Density-matrix bounds for fulminic acid (HCNO) as the N–O bond stretches, (10e, 8o)

The model geometry is linear, with these bond lengths in Å: C–N 1.16; N–O 1.19; C–H 1.07. From there N–O is set to r = 1, 1.19, 1.4, 1.7, 2, 2.4 and 3 Å, the pieces moving rigidly. At each point H is the Coulomb Hamiltonian of 10 electrons in the 8 natural orbitals of a ¹A₁ CASSCF/STO-3G solution, with 6 inner orbitals (6 a₁) kept full. This finite model is defined by its integrals in double precision, and its lower bounds say nothing about the continuum.

Orbitals at 1.19 Å (C2v labels; main atomic weights):
1 (b₁), 2 (b₂): π(N–O); N 2p 52%, O 2p 40%
3 (a₁): σ(N–O); O 2p 54%, N 2p 30%
4 (b₁), 5 (b₂): mixed π; C 2p 47%, O 2p 43%
6 (b₁), 7 (b₂): π*(C–N, N–O); C 2p 46%, N 2p 38%
8 (a₁): σ*(N–O); O 2p 42%, N 2s 27%, N 2p 20%

E(r) is H's lowest singlet eigenvalue, in millihartree (mEh) from −165.374 hartree. The correlation energy will mean its depth below the restricted Hartree–Fock solution of H that is reached from Φ, the closed-shell determinant of these orbitals with most weight in that state. How do the lower bounds hold up along this path, and do MP2 or coupled cluster fall below them?

Energy bounds are rounded outwards (lower ones down, upper ones up), and MP2, CCSD and CCSD(T) energies towards E. The bounds' gaps, and the percentages that follow, come from the printed numbers.

⟨H⟩ is linear in the one- and two-electron density matrices (the moments), so its minimum under conditions that every state obeys is a lower bound, here certified in interval arithmetic. The minimizing moments are called the optimum. With annihilators a, occupations n = a†a and their total N, ⟨B†B⟩ ≥ 0 for any linear combination B of monomials aa (D), a†a† (Q) or a†a (G). For aaa (T1) or a†aa (T2), the three-electron terms cancel in ⟨B†B + BB†⟩ ≥ 0. The moments are spin-invariant, and obey the sum rules ⟨X(N − 10)⟩ = ⟨XS_z⟩ = 0 for X = 1 or a†a.

Full CI gives the trial state Ψ (¹A₁), which is numerically exact, so the gaps below are the lower bounds' own slack.
r | natural occupations | weight of Φ | correlation energy | E ≤
1 Å | 1.99 1.98 1.98 1.91 1.91 0.10 0.10 0.01 | 0.89 | 160 | 10.407
1.19 Å | 1.97 1.97 1.97 1.90 1.90 0.12 0.12 0.03 | 0.87 | 176 | −181.36
1.4 Å | 1.96 1.96 1.95 1.91 1.91 0.12 0.12 0.06 | 0.86 | 171 | −182.46
1.7 Å | 1.95 1.95 1.95 1.92 1.92 0.11 0.10 0.10 | 0.86 | 136 | −126.24
2 Å | 1.99 1.92 1.92 1.85 1.85 0.31 0.08 0.08 | 0.78 | 135 | −113.895
2.4 Å | 1.99 1.92 1.92 1.72 1.72 0.55 0.08 0.08 | 0.67 | 146 | −116.343
3 Å | 1.99 1.92 1.92 1.68 1.68 0.64 0.08 0.08 | 0.63 | 151 | −116.083

Lower bounds, with each gap as a share of the correlation energy:
r | DQ | DQG | DQG+T1 | DQG+T1+T2
1 Å | −532 (339%) | −2.58 (8.1%) | 1.18 (5.8%) | 8.936 (0.92%)
1.19 Å | −876 (395%) | −198.28 (9.6%) | −193.37 (6.8%) | −183.50 (1.2%)
1.4 Å | −1242 (620%) | −205.5 (13%) | −198.83 (9.6%) | −186.04 (2.1%)
1.7 Å | −1579 (1068%) | −154.9 (21%) | −146.24 (15%) | −129.80 (2.6%)
2 Å | −1753 (1214%) | −127.82 (10%) | −122.99 (6.7%) | −115.700 (1.3%)
2.4 Å | −1899 (1221%) | −123.58 (5.0%) | −120.70 (3.0%) | −117.767 (0.98%)
3 Å | −2038 (1273%) | −122.16 (4.0%) | −119.41 (2.2%) | −117.427 (0.89%)
mean seconds | 0.1 | 0.3 | 0.6 | 3.0

Next is the DQG optimum, uncertified. An eigenvalue is the least value of a condition's mean square over B with coefficients of norm 1 (– if above −10⁻⁵). At 2 Å, 2.4 Å and 3 Å another singlet is so close that the optimum may resemble a mixture of states.
r | DQG gap | largest difference from Ψ's occupations | T1 eigenvalue | T2 eigenvalue | gap closed by T1
1 Å | 12.987 | 0.015 | −0.0062 | −0.010 | 29%
1.19 Å | 16.92 | 0.020 | −0.0084 | −0.013 | 29%
1.4 Å | 23.04 | 0.026 | −0.012 | −0.024 | 29%
1.7 Å | 28.66 | 0.069 | −0.015 | −0.031 | 30%
2 Å | 13.925 | 0.037 | −0.010 | −0.018 | 35%
2.4 Å | 7.237 | 0.018 | −0.0083 | −0.012 | 40%
3 Å | 6.077 | 0.025 | −0.0092 | −0.013 | 45%

At 1.19 Å, Ψ has the leading weights |22222000⟩ 0.874, |22211110⟩ 0.034, |22202200⟩ 0.023 (digits are occupations of that point's natural orbitals, in order). The DQG optimum violates T2, for example on orbitals 3 [σ(N–O)] and 8 [σ*(N–O)]. For B = a†₈↓a₈↑a₃↑ (braces are anticommutators), {B†, B} = n₃↑n₈↑(1−n₈↓) + (1−n₃↑)(1−n₈↑)n₈↓ = n₈↓ + n₃↑n₈↑ − n₃↑n₈↓ − n₈↑n₈↓ has the mean 0.0011 in Ψ, but −0.0019 in that optimum. Alone, this inequality gives E ≥ −197.90, closing 2.2% of the gap.

That optimum also violates T1, for example on orbitals 1 [π(N–O)], 3 [σ(N–O)] and 8 [σ*(N–O)]. For B = a₈↑a₃↑a₁↑, {B†, B} = n₁↑n₃↑n₈↑ + (1−n₁↑)(1−n₃↑)(1−n₈↑) = 1 − n₁↑ − n₃↑ − n₈↑ + n₁↑n₃↑ + n₁↑n₈↑ + n₃↑n₈↑ has the mean 0.0011 in Ψ, but −0.0016 in that optimum. Alone, this inequality gives E ≥ −198.12, closing 0.9% of the gap.

At 1.7 Å, where the DQG gap is largest in mEh, Ψ has the leading weights |22222000⟩ 0.858, |22211011⟩ 0.024, |22202020⟩ 0.019. The DQG optimum violates T2, for example on orbitals 1 [σ(N–O)], 5 [π(C–N)], 6 [σ*(N–O)] and 8 [π*(C–N)]. Take B₁ = a†₅↓a₈↑a₁↑ and B₂ = a†₁↓a₆↑a₁↑.
rounded mean of | Ψ | DQG
{B₁†, B₁} = n₁↑(1−n₅↓)n₈↑ + (1−n₁↑)n₅↓(1−n₈↑) = n₅↓ − n₁↑n₅↓ + n₁↑n₈↑ − n₅↓n₈↑ | 0.041 | 0.046
{B₂†, B₂} = n₁↑(1−n₁↓)n₆↑ + (1−n₁↑)n₁↓(1−n₆↑) | 0.002 | −0.001
{B₁†, B₂} = −[n₁↑ + (1−n₁↑)]a†₁↓a†₈↑a₆↑a₅↓ = −a†₁↓a†₈↑a₆↑a₅↓ | 0.004 | 0.013
The last column's −0.001 for B₂ is already impossible, and the cross term makes it worse. For B = B₁ − 3B₂, ⟨B†B + BB†⟩ = 0.046 − 9×0.001 − 6×0.013 = −0.041, against 0.035 in Ψ. Alone, this 2×2 block gives E ≥ −154.7, closing 0.7% of the gap.

That optimum also violates T1, for example on orbitals 3 [π(N–O)], 5 [π(C–N)] and 8 [π*(C–N)]. For B = a₈↑a₅↑a₃↑, {B†, B} = n₃↑n₅↑n₈↑ + (1−n₃↑)(1−n₅↑)(1−n₈↑) = 1 − n₃↑ − n₅↑ − n₈↑ + n₃↑n₅↑ + n₃↑n₈↑ + n₅↑n₈↑ has the mean 0.003 in Ψ, but −0.002 in that optimum. Alone, this inequality gains next to nothing.

At 3 Å, Ψ has the leading weights |22222000⟩ 0.625, |22202200⟩ 0.148, |22220200⟩ 0.148. The DQG optimum violates T1, for example on orbitals 1 [σ on N], 2, 3 [π(C–N)] and 7, 8 [π*(C–N)]. Take B₁ = a₈↑a₃↑a₁↓ and B₂ = a₇↑a₂↑a₁↓.
rounded mean of | Ψ | DQG
{B₁†, B₁} = n₁↓n₃↑n₈↑ + (1−n₁↓)(1−n₃↑)(1−n₈↑) = 1 − n₁↓ − n₃↑ − n₈↑ + n₁↓n₃↑ + n₁↓n₈↑ + n₃↑n₈↑ | 0.002 | −0.001
{B₂†, B₂} = n₁↓n₂↑n₇↑ + (1−n₁↓)(1−n₂↑)(1−n₇↑) | 0.002 | −0.001
{B₁†, B₂} = [n₁↓ + (1−n₁↓)]a†₃↑a†₈↑a₇↑a₂↑ = a†₃↑a†₈↑a₇↑a₂↑ | −0.001 | −0.003
The last column's −0.001 for B₁ is already impossible, and the cross term makes it worse. For B = B₁ + B₂, ⟨B†B + BB†⟩ = −0.001 − 0.001 − 2×0.003 = −0.008, against 0.002 in Ψ. Alone, this 2×2 block, the better of two tried, gives E ≥ −121.65, closing 8.4% of the gap.

MP2, CCSD (iterated from the CISD amplitudes) and CCSD(T) are floating-point values for the same H, on the restricted Hartree–Fock solution that Φ relaxes to.
r | HOMO–LUMO gap (hartree) | MP2 | CCSD | CCSD(T)
1 Å | 0.66 | 20.0 | 21.4 | 11.48
1.19 Å | 0.60 | −162.5 | −165.9 | −180.39
1.4 Å | 0.57 | −145.3 | −167.7 | −179.5
1.7 Å | 0.59 | −91.7 | −121.1 | −123.4
2 Å | 0.65 | −74.4 | −111.4 | −112.25
2.4 Å | 0.65 | −63.9 | −114.3 | −114.84
3 Å | 0.64 | −58.5 | −114.17 | −114.62
All the values shown lie above the upper bounds, and so above E.

One point's lower bound and another's upper bound enclose E(3 Å) − E(1.4 Å), which the trial energies put at 66.377.
conditions | at least | at most | width over that
DQG | −122.16 − (−182.46) = 60.3 | −116.083 − (−205.5) = 89.417 | 44%
DQG+T1 | −119.41 − (−182.46) = 63.05 | −116.083 − (−198.83) = 82.747 | 30%
DQG+T1+T2 | −117.427 − (−182.46) = 65.033 | −116.083 − (−186.04) = 69.957 | 7.4%
Even the last rung cannot show that 1.4 Å is lower than 1.19 Å.